Free energy of a sixteen-vertex model on the square lattice

Each edge of the infinite square lattice is empty (0) or carries a bond (1). A vertex has Boltzmann weight 1 with no bond; 3 with two bonds in line, two bonds at a right angle or three bonds; and is otherwise forbidden. Bound κ = lim Z^(1/N), where Z sums these weights on a rectangle of N vertices, with the outgoing edges free. The free energy per vertex is −kT ln κ.

Bounds are rounded outwards (lower ones down, upper ones up), and the gaps between them come from the printed numbers.

Let λₙ and μₙ be the growth factors of Z per row on an open strip and on a cylinder, with rows of n vertices. Building Z column by column instead uses a matrix S that is symmetric, because the weights are mirror symmetric. Rayleigh's principle for S, with half of a strip as trial vector, gives κ^(n−m) ≥ λₙ/λₘ for even m < n, and tr Sⁿ gives κⁿ ≤ μₙ for even n (Calkin–Wilf).

Each growth factor is the top eigenvalue of a transfer matrix T, in which a row stands for the n edges that lead to the next. Rows equivalent under spatial symmetry form one class. Entry (i, j) sums the weights of all rows of class j that can follow one of class i. Rows that are forbidden, or that nothing can follow, are left out.

With no vertices a row is one free edge, so λ₀ = 2.
Strip of 1, on 0, 1: T = [4 9; 9 9], so λ₁ = (13 + √349)/2 ≈ 15.841.
Strip of 2, on 00, 01, 11: T = [10 42 45; 21 60 36; 45 72 45] maps (22, 25, 34) to (2800, 3186, 4320), so 4320/34 ≤ λ₂ ≤ 3186/25. Numerically, λ₂ ≈ 127.26.
Cylinder of 2, joined both ways round, on 00, 01, 11: T = [10 18 27; 9 30 18; 27 36 27] has the characteristic factor x³ − 67x² − 159x + 7128, so μ₂ ≈ 67.794.
Strip of 3, on 000, 001, 010, 011, 101, 111: T = [28 114 45 198 117 216; 57 150 99 306 72 189; 45 198 21 108 216 135; 99 306 54 216 189 189; 117 144 216 378 63 135; 216 378 135 378 135 216] maps (19, 22, 18, 26, 25, 35) to (19483, 22536, 18522, 26541, 25407, 35613), so 25407/25 ≤ λ₃ ≤ 18522/18. Numerically, λ₃ ≈ 1021.0.
Cylinder of 3, on 000, 001, 011, 111: T = [28 81 189 108; 27 129 180 81; 63 180 207 81; 108 243 243 108] maps (5, 5, 6, 8) to (2543, 2508, 3105, 4077), so 2508/5 ≤ μ₃ ≤ 3105/6. Numerically, μ₃ ≈ 510.52.
Strip of 4, on 0000, 0001, 0010, 0011, 0101, 0110, 0111, 1001, 1011, 1111: T = [82 330 234 522 486 225 972 333 1080 1053; 165 420 504 792 702 486 1458 180 864 891; 117 504 264 594 576 144 648 540 1296 729; 261 792 594 1242 648 351 1188 513 1296 972; 243 702 576 648 1152 297 918 351 1134 486; 225 972 288 702 594 153 702 1053 1458 810; 486 1458 648 1188 918 351 1188 891 1458 891; 333 360 1080 1026 702 1053 1782 117 594 810; 540 864 1296 1296 1134 729 1458 297 1134 729; 1053 1782 1458 1944 972 810 1782 810 1458 1053] maps (27, 31, 26, 37, 29, 33, 43, 36, 42, 58) to (219579, 253419, 213099, 303732, 238410, 268254, 353403, 294066, 343251, 476523), so 268254/33 ≤ λ₄ ≤ 238410/29. Numerically, λ₄ ≈ 8193.8.
Cylinder of 4, on 0000, 0001, 0011, 0101, 0111, 1111: T = [82 324 684 270 1080 567; 81 480 720 324 1080 405; 171 720 1152 270 1188 486; 135 648 540 630 972 162; 270 1080 1188 486 1296 405; 567 1620 1944 324 1620 567] maps (11, 11, 14, 10, 16, 22) to (46496, 45681, 58329, 41589, 65988, 92907), so 65988/16 ≤ μ₄ ≤ 46496/11. Numerically, μ₄ ≈ 4161.4.

Each eigenvalue lies between a Rayleigh quotient and the largest ratio (Tv)ᵢ/vᵢ of a positive vector (Collatz–Wielandt), and what follows uses those enclosures unrounded, or the exact values. The table skips some odd n, takes the best m, and gives the least gap so far in ln κ over the estimated entropy, Δ ≈ 1.00 per vertex.
n | m | κ ≥ | κ ≤ | gap/Δ | time
1 | 0 | 7.9203 | – | – | <0.01 s
2 | 0 | 7.9768 | 8.2338 | 3.2% | <0.01 s
3 | 2 | 8.0229 | – | 2.6% | <0.01 s
4 | 2 | 8.0241 | 8.0318 | 0.096% | <0.01 s
5 | 4 | 8.0249 | – | 0.086% | <0.01 s
6 | 4 | 8.02498 | 8.02536 | 0.0047% | <0.01 s
8 | 6 | 8.025004 | 8.025028 | 0.00030% | <0.01 s
10 | 8 | 8.0250047 | 8.0250065 | 2.2×10⁻⁵% | 0.01 s
12 | 10 | 8.02500472 | 8.02500487 | 1.9×10⁻⁶% | 0.04 s
14 | 12 | 8.025004728 | 8.025004740 | 1.5×10⁻⁷% | 0.1 s

Parity matters here: λ₂/λ₁ = 8.0337 exceeds κ and μ₃^(1/3) = 7.992 is below κ.

Altogether 2.0825622581 ≤ ln κ ≤ 2.0825622597. With all weights raised to the powers 1 ∓ 0.0001, μ₁₄ gives κ ≤ 8.024139295 and κ ≤ 8.025870281. As ln κ is convex in that power, chords to κ ≥ 8.025004728 bound its slope, the mean log weight per vertex: 1.078478 ≤ ⟨ln w⟩ ≤ 1.078512. So the entropy has 1.004050 ≤ ln κ − ⟨ln w⟩ ≤ 1.004085.